Choosing moments to bound the energy of a seven-site cluster with 12 bonds in the Hubbard model

The seven sites have one orbital each, and the 12 bonds are 1–2–3–4, 5–6–7, 1–4, 1–5, 2–5, 2–6, 2–7, 3–5 and 3–6. The Hamiltonian is H = −t Σ hᵢⱼ + U Σ nᵢ↑nᵢ↓, where hᵢⱼ = Σσ (c†ᵢσ cⱼσ + h.c.) hops along a bond. Here t = 1 and U = 4, so energies are in units of t.

E₀ is the lowest energy of this finite lattice model with four electrons. Which of 11 families of constraints raise a lower bound on it most?

Bounds are rounded outwards (lower ones down, upper ones up), and in the table of candidates, shares between 1.5% and 2% are rounded down. Unless stated otherwise, gaps and percentages come from the printed numbers.

The one-electron levels are −3.726, −1.075, −0.184, 0, 1.109, 1.636 and 2.240, so four free electrons close a shell below a gap of 0.891, at a total of −9.60. With the interaction, the best determinant found, which breaks spin symmetry with |n↑ − n↓| up to 0.70, gives E₀ ≤ −7.4435, and a Lanczos vector of spin 0 over 441 determinants gives E₀ ≤ −8.0962. Their difference, 0.6527, serves as the correlation energy.

A ground state makes the matrix ⟨A†B⟩ positive semidefinite for A, B in any list of operators, and has ⟨A†(Σnᵢ − 4)⟩ = 0, so the least ⟨H⟩ under these conditions is a lower bound. The first list has 1, cᵢσ, nᵢ, nᵢ↑nᵢ↓, cᵢ↑cᵢ↓, the spins Sᵢ and their adjoints. Averaging over spin rotations leaves 161 unknown moments, and the bound is −9.6023, which up to rounding is no better than dropping the interaction. No state has the optimal moments found. They make site 6 empty, single and double with probabilities p₀ = 0.339, p₁ = 0.661 and p₂ = 0.000, for which Cauchy–Schwarz limits √(⟨h₂₆⟩² + ⟨h₃₆⟩² + ⟨h₅₆⟩² + ⟨h₆₇⟩²) to √(8p₁)(√p₀ + √p₂) = 1.34, yet they have √(1.078² + 0.523² + 0.630² + 1.171²) = 1.79.

At site 1 the equations of motion are
  [c₁↑, H] = −c₂↑ − c₄↑ − c₅↑ + 4n₁↓c₁↑,
  [n₁↓c₁↑, H] = 4n₁↓c₁↑ − (n₁↓c₂↑ − S⁻₁c₂↓ + c†₂↓c₁↑c₁↓) − (n₁↓c₄↑ − S⁻₁c₄↓ + c†₄↓c₁↑c₁↓) − (n₁↓c₅↑ − S⁻₁c₅↓ + c†₅↓c₁↑c₁↓).
They suggest some of these 11 candidates, each taken together with adjoints, spin-rotated images and i ↔ j:
- Hubbard operators: nᵢ↓cᵢ↑ on the 7 sites
- bond hops: c†ᵢσ cⱼσ′ on the 12 bonds
- spin-dressed electrons: Sᶻᵢcⱼ↑ + S⁻ᵢcⱼ↓ on the 12 bonds
- charge-dressed electrons: nᵢcⱼ↑ on the 12 bonds
- pair-dressed holes: c†ⱼ↓cᵢ↑cᵢ↓ on the 12 bonds
- spin-3/2 operators: S⁺ᵢcⱼ↓ on the 12 bonds
- spin twists: Sᵢ×Sⱼ on the 12 bonds
- distant spin dressings: Sᶻᵢcₖ↑ + S⁻ᵢcₖ↓ on the 8 pairs i, k two bonds apart
- distant pairs: cᵢσ cₖσ′ on the 8 pairs i, k two bonds apart
- two-site density matrices: ρ ⪰ 0 on the 12 bonds
- three-site density matrices: ρ ⪰ 0 on the 21 connected triples

Each round tries every candidate left. The table gives the share of the remaining gap that it closes, and the best is kept. A row ends when its family is kept. We stop after six rounds. Figures for sets whose bounds aren't printed use unrounded values.

candidate | round 1 | round 2 | round 3 | round 4 | round 5 | round 6
Hubbard operators | 71%
bond hops | 54% | 16% | 12% | 6% | 3% | 1.8%
spin-dressed electrons | 0% | 66%
charge-dressed electrons | 4% | 32% | 38% | 35% | 39% | 51%
pair-dressed holes | 54% | 21% | 21% | 17% | 47%
spin-3/2 operators | 0% | 0% | 10% | 4% | 3% | 3%
spin twists | 0% | 0% | 0.1% | 0% | 0% | 0%
distant spin dressings | 0% | 56% | 60%
distant pairs | 0% | 0% | 2% | 0% | 0% | 1.6%
two-site density matrices | 25% | 15% | 12% | 3% | 0% | 0%
three-site density matrices | 61% | 46% | 49% | 38%

round | added | moments | largest block | seconds for the kept set | E₀ ≥ | gap/correlation energy
1 | Hubbard operators | 224 | 14 | 0.05 | −8.5335 | 67%
2 | spin-dressed electrons | 659 | 38 | 0.3 | −8.2460 | 23%
3 | distant spin dressings | 1109 | 54 | 1.1 | −8.1556 | 9.1%
4 | three-site density matrices | 2222 | 54 | 7.5 | −8.1333 | 5.7%
5 | pair-dressed holes | 2750 | 78 | 10 | −8.1160 | 3.0%
6 | charge-dressed electrons | 3492 | 102 | 24 | −8.1059 | 1.5%

The spin-dressed electrons work together with the Hubbard operators: they raise the bound by under 0.001 in round 1, but by 0.2875 in round 2. Once the Hubbard operators are in, the gain from three-site density matrices falls from 0.917 to 0.202. Leaving one family out of the final set multiplies its gap by 5.8 (Hubbard operators), 4.3 (spin-dressed electrons), 3.2 (distant spin dressings), 2.2 (three-site density matrices), 2.3 (pair-dressed holes) and 2.0 (charge-dressed electrons).

Here are some uncertified moments of the optima found, beside the trial state's. Spin correlations are left out where the energy needn't fix them yet.

moment | round 1 | round 2 | round 6 | trial state
⟨n₁⟩ | 0.666 | 0.629 | 0.613 | 0.612
⟨n₂⟩ | 0.549 | 0.533 | 0.538 | 0.538
⟨n₃⟩ | 0.556 | 0.462 | 0.443 | 0.439
⟨n₄⟩ | 0.629 | 0.668 | 0.684 | 0.686
⟨n₅⟩ | 0.443 | 0.459 | 0.453 | 0.452
⟨n₁↑n₁↓⟩ | 0.017 | 0.025 | 0.030 | 0.031
⟨n₂↑n₂↓⟩ | 0.031 | 0.037 | 0.039 | 0.040
⟨n₃↑n₃↓⟩ | 0.018 | 0.021 | 0.022 | 0.022
⟨n₄↑n₄↓⟩ | 0.010 | 0.024 | 0.031 | 0.032
⟨n₅↑n₅↓⟩ | 0.020 | 0.023 | 0.026 | 0.027
⟨h₁₂⟩ | 0.526 | 0.365 | 0.313 | 0.304
⟨h₁₄⟩ | 0.947 | 1.019 | 1.049 | 1.060
⟨h₁₅⟩ | 0.713 | 0.723 | 0.704 | 0.704
⟨h₂₃⟩ | 0.601 | 0.720 | 0.739 | 0.744
⟨h₂₅⟩ | 0.843 | 0.824 | 0.825 | 0.824
⟨S₁·S₂⟩ | – | −0.032 | −0.011 | −0.009
⟨S₁·S₄⟩ | – | −0.220 | −0.203 | −0.206
⟨S₁·S₅⟩ | – | −0.052 | −0.053 | −0.052
⟨S₂·S₃⟩ | – | −0.057 | −0.064 | −0.064

The mean occupations per one-electron orbital, each rounded on its own, are:

level | round 1 | round 2 | round 6 | trial state
−3.726 | 1.973 | 1.944 | 1.940 | 1.940
−1.075 | 1.524 | 1.692 | 1.750 | 1.765
−0.184 | 0.424 | 0.179 | 0.102 | 0.086
0.000 | 0.074 | 0.134 | 0.131 | 0.129
1.109 | 0.003 | 0.022 | 0.026 | 0.026
1.636 | 0.001 | 0.017 | 0.029 | 0.030
2.240 | 0.0003 | 0.012 | 0.023 | 0.024

With the multipliers checked in interval arithmetic, the families kept give −8.1059 ≤ E₀ ≤ −8.0962. For other values of U, here is the bracket with the first list and Hubbard operators, and the share of it that one more family closes.

U | −8 | −2 | 1 | 2 | 8 | 16
E₀ ≤ | −19.247 | −11.144 | −9.076 | −8.669 | −7.451 | −6.895
E₀ ≥ | −19.918 | −11.384 | −9.144 | −8.870 | −8.144 | −7.761
bond hops | 1% | 3% | 16% | 17% | 14% | 12%
spin-dressed electrons | 14% | 31% | 65% | 66% | 63% | 58%
charge-dressed electrons | 41% | 38% | 42% | 38% | 29% | 29%
pair-dressed holes | 20% | 27% | 34% | 28% | 17% | 13%
spin-3/2 operators | 0% | 0% | 0% | 0% | 0% | 0%
spin twists | 0% | 0% | 0% | 0% | 0% | 0%
distant spin dressings | 10% | 40% | 60% | 60% | 51% | 41%
distant pairs | 0% | 0% | 0% | 0% | <0.1% | 0.1%
two-site density matrices | 6% | 4% | 10% | 12% | 15% | 11%
three-site density matrices | 46% | 41% | 49% | 46% | 48% | 49%